The equation of state of the depleted Kondo model on a chain with four-rings, hexagons and four sites per cell

Spin-½ electrons move on an infinite one-dimensional lattice with sites A, B, C and D in each cell. Each site i of kind C or D also has a localized spin ½, labelled i′. Each cell's bonds, with the far end's cell offset in brackets, are of three types:
  α: A–C, A–D
  β: B–C, D–B(1)
  γ: A–D(1), C–A(1)
Coordination numbers are 4 for A, 2 for B, and 3 for C and D.

  H = −Σ_bonds t T_ij + Σ_sites J_K S_i·S_i′,

with T_ij = Σ_σ (c†_iσ c_jσ + h.c.), n_i = n_i↑ + n_i↓ and S_i the spin at i. Here t = 1; J_K = 0 on A and B; J_K = 2 on C and D. Let e(n) be the ground-state energy per site at n electrons per site. What do bounds on it prove about the chemical potential, the charge gap at n = 3/2 and phase separation?

Bounds are rounded outwards (lower ones down, upper ones up), and the lines' intercepts down. Percentages come from the printed numbers.

Lower bounds come from Anderson's argument. In a symmetry-averaged state equivalent terms have equal means, so one cell of H − μ Σ n_i has the same mean as any cluster operator h with the same total coefficient for each type of term. That mean is at least the lowest level of h over all particle numbers, or the sum of these if several clusters share h. The equivalent sites are C ~ D. The coefficients are optimized on the sites A0 B0 C0 (I) and A0 C0 D1 (II), and then on A0 B0 C0 A1 D1, there with T_ij and S_i·S_j allowed on further pairs, in 0.4 s a point. Sites are named by position, so B1 is site B of cell 1. Upper bounds are from matrix-product states of bond dimension up to 56. The gap between the two is given relative to the energy that the upper bound gains over uncorrelated sites, filled at random so as to minimize just the on-site terms.

At n = 3/2, with sites numbered from 1 as listed, the coefficients on three sites, at μ = 2.93, round to
  h on I = −0.3 T_13 − 2 T_23 + 0.6 S_3·S_3′ − 0.09 n_1 − 2.93 n_2 − 1.54 n_3.
  h on II = −1.7 T_12 − 2 T_13 + 1.6 S_2·S_2′ + 1.8 S_3·S_3′ − 2.84 n_1 − 1.98 n_2 − 2.34 n_3.
With 0, 1, 2, … electrons the lowest levels are about 0.00, −4.52, −8.73, −9.27, −9.461, −9.461, −9.12 on I; 0.00, −5.70, −10.57, −13.52, −15.089, −15.093, −14.32 on II. The proved minima give e ≥ [−9.4614 − 15.0935 + 2.93 × 6]/4 ≥ −1.744. A separate certificate, not shown, has less rounded coefficients, and its own minima over all particle numbers give −1.743.

The table's other lower bounds, including all those on 5 sites, come from separate certificates that are not shown. Unless stated otherwise, what follows uses the better lower bound in each row. Each certificate holds at every density, as a line of slope μ below e(n).
n | lower bound, 3 sites | lower bound, 5 sites | upper bound | uncorrelated sites | gap | the better bound's line
1/8 | −0.480 | −0.480 | −0.423 | −0.188 | 24% | −0.001 − 3.834n
1/4 | −0.959 | −0.914 | −0.772 | −0.375 | 36% | −0.159 − 3.02n
1/2 | −1.743 | −1.504 | −1.326 | −0.750 | 31% | −0.795 − 1.418n
3/4 | −2.208 | −1.744 | −1.525 | −0.750 | 28% | −1.362 − 0.51n
1 | −2.344 | −1.785 | −1.604 | −0.750 | 21% | −1.785
5/4 | −2.208 | −1.744 | −1.526 | −0.750 | 28% | −2.382 + 0.51n
3/2 | −1.743 | −1.504 | −1.326 | −0.750 | 31% | −3.631 + 1.418n
13/8 | −1.363 | −1.285 | −1.057 | −0.563 | 46% | −5.406 + 2.536n
7/4 | −0.959 | −0.914 | −0.772 | −0.375 | 36% | −6.199 + 3.02n
Exactly, e(0) = 0 and e(2) = 0.

Since e is convex, its slopes on either side of n lie between those of any chords to a lower and a higher density. The best chords give:
  n = 1/8: μ ≥ (−0.480 − 0)/0.125 ≥ −3.84 and μ ≤ (−0.772 + 0.480)/0.125 ≤ −2.33
  n = 1/4: μ ≥ (−0.914 − 0)/0.25 ≥ −3.66 and μ ≤ (−1.326 + 0.914)/0.25 ≤ −1.64
  n = 1/2: μ ≥ (−1.504 + 0.423)/0.375 ≥ −2.89 and μ ≤ (−1.604 + 1.504)/0.5 ≤ −0.20
  n = 3/4: μ ≥ (−1.744 + 1.326)/0.25 ≥ −1.68 and μ ≤ (−1.526 + 1.744)/0.5 ≤ 0.44
  n = 1: μ ≥ (−1.785 + 1.326)/0.5 ≥ −0.92 and μ ≤ (−1.326 + 1.785)/0.5 ≤ 0.92
  n = 5/4: μ ≥ (−1.744 + 1.525)/0.5 ≥ −0.44 and μ ≤ (−1.326 + 1.744)/0.25 ≤ 1.68
  n = 3/2: μ ≥ (−1.504 + 1.604)/0.5 ≥ 0.20 and μ ≤ (−0.772 + 1.504)/0.25 ≤ 2.93
  n = 13/8: μ ≥ (−1.285 + 1.526)/0.375 ≥ 0.64 and μ ≤ (0 + 1.285)/0.375 ≤ 3.43
  n = 7/4: μ ≥ (−0.914 + 1.326)/0.25 ≥ 1.64 and μ ≤ (0 + 0.914)/0.25 ≤ 3.66
The charge gap at n = 3/2, the jump of the slope, is at most 2.93 − 0.20 = 2.73. Chords cannot show that it is positive.

If two densities coexist, e is linear between them. That rules out these pairs, and any that enclose them:
  0 and 1/2: mixed with weights 3/4 and 1/4, they have energy at least −0.376, but e(1/8) ≤ −0.423;
  1/8 and 3/4: mixed with weights 2/5 and 3/5, they have energy at least −1.239, but e(1/2) ≤ −1.326;
  1/4 and 1: mixed with weights 2/3 and 1/3, they have energy at least −1.205, but e(1/2) ≤ −1.326;
  1/2 and 3/2: mixed with weights 1/2 and 1/2, they have energy at least −1.504, but e(1) ≤ −1.604;
  3/4 and 13/8: mixed with weights 3/7 and 4/7, they have energy at least −1.482, but e(5/4) ≤ −1.526;
  1 and 7/4: mixed with weights 1/3 and 2/3, they have energy at least −1.205, but e(3/2) ≤ −1.326;
  3/2 and 2: mixed with weights 1/2 and 1/2, they have energy at least −0.752, but e(7/4) ≤ −0.772.

At a given μ the density minimizes e − μn. A line a + sn and a trial value Φ of e − μn then require a + (s − μ)n ≤ Φ.
  At μ = −2.5 the state with n = 1/4 reaches −0.147, so n ≥ (−0.147 + 0.001)/(−3.834 + 2.5) ≥ 0.10 and n ≤ (−0.147 + 0.795)/(−1.418 + 2.5) ≤ 0.60.
  At μ = −1 the state with n = 1/2 reaches −0.826, so n ≥ (−0.826 + 0.159)/(−3.02 + 1) ≥ 0.33 and n ≤ (−0.826 + 1.785)/(0 + 1) ≤ 0.96.
  At μ = 0.5 the state with n = 5/4 reaches −2.151, so n ≥ (−2.151 + 1.362)/(−0.51 − 0.5) ≥ 0.78 and n ≤ (−2.151 + 5.406)/(2.536 − 0.5) ≤ 1.60.
  At μ = 1.5 the state with n = 3/2 reaches −3.576, so n ≥ (−3.576 + 2.382)/(0.51 − 1.5) ≥ 1.20 and n ≤ (−3.576 + 6.199)/(3.02 − 1.5) ≤ 1.73.